Proving the ground-state spin of a seven-site cluster with 10 bonds as a site energy varies

The seven sites have one orbital each, and the 10 bonds are 1–2–3–4–5–6, 1–7, 3–5, 3–6, 3–7 and 4–6. The Hamiltonian is H = −t Σ hᵢⱼ + U Σ nᵢ↑nᵢ↓, where hᵢⱼ = Σσ (c†ᵢσ cⱼσ + h.c.) hops along a bond. Here t = −1 and U = 8, so energies are in units of |t|.

Let H(λ) be this Hamiltonian with the energy of site 1 raised by λ. E(S) is the finite model's lowest energy with five electrons and total spin S. Which spin is lowest at each point of 1 ≤ λ ≤ 3?

Lower bounds are rounded down, intervals where the spin is proved are rounded inwards, and those that contain a crossing outwards. Percentages come from the printed intervals.

Values on a grid prove nothing in between, but each E is a minimum of functions linear in λ, and so is concave. It therefore lies above the chord through any two lower bounds, between their points, and below the straight line ⟨H(λ)⟩ of any one trial state, whose slope is that state's occupation of the shifted sites. The lower bounds below come from verified Cholesky factorizations (the numbers of multiplets are 490 for S = 1/2 and 224 for S = 3/2; 0.3 s in all), and the lines from the lowest state at each point, rounded upwards.

λ | E(1/2) ≥ | line above E(1/2) | E(3/2) ≥ | line above E(3/2) | other spins ≥
1 | −4.6216 | −4.9159 + 0.2944λ | −4.7179 | −5.1886 + 0.4708λ | −4.2492
1.5 | −4.4921 | −4.832 + 0.2267λ | −4.5078 | −5.0656 + 0.372λ | −4.0663
1.62 | −4.4657 | −4.8108 + 0.2131λ | −4.4645 | −5.0323 + 0.3506λ | −4.0290
2 | −4.3921 | −4.7438 + 0.1759λ | −4.3431 | −4.9226 + 0.2898λ | −3.9251
3 | −4.2521 | −4.5837 + 0.1106λ | −4.1373 | −4.4869 + 0.1166λ | −3.7321

The lines above E(1/2) from λ = 2 and 3 meet at λ ≈ 2.452, at a height of −4.3125. The nearest rival chord, under E(3/2), is at −4.2501 there and clears both ends too, so S = 1/2 on that whole interval. Between λ = 1.5 and 1.62, the chord under E(1/2) minus the line −5.0656 + 0.372λ above E(3/2) goes from 0.0155 to −0.00274, which gives S = 3/2 from 1.5 up to 1.601. Between λ = 1.62 and 1.5, the chord under E(3/2) minus the line −4.8108 + 0.2131λ above E(1/2) goes from 0.001078 to −0.01665, which gives S = 1/2 from 1.62 down to 1.6128. The points were chosen one at a time, each near the middle of a long stretch that was still open. Using every interval's chords and the lines from its two ends, they decide this much:

point added | proved | share of the range left open
1 and 3 | S = 3/2 on (1, 1.33); S = 1/2 on (2.37, 3) | 52%
2 | S = 3/2 on (1, 1.39); S = 1/2 on (1.76, 3) | 19%
1.5 | S = 3/2 on (1, 1.59); S = 1/2 on (1.66, 3) | 3.5%
1.62 | S = 3/2 on (1, 1.6094); S = 1/2 on (1.6128, 3) | 0.17%

The quartet and the doublet cross somewhere in 1.6094 ≤ λ ≤ 1.6128. At λ = 1.62 their lines' slopes are 0.3506 and 0.2131, so raising λ favours the doublet.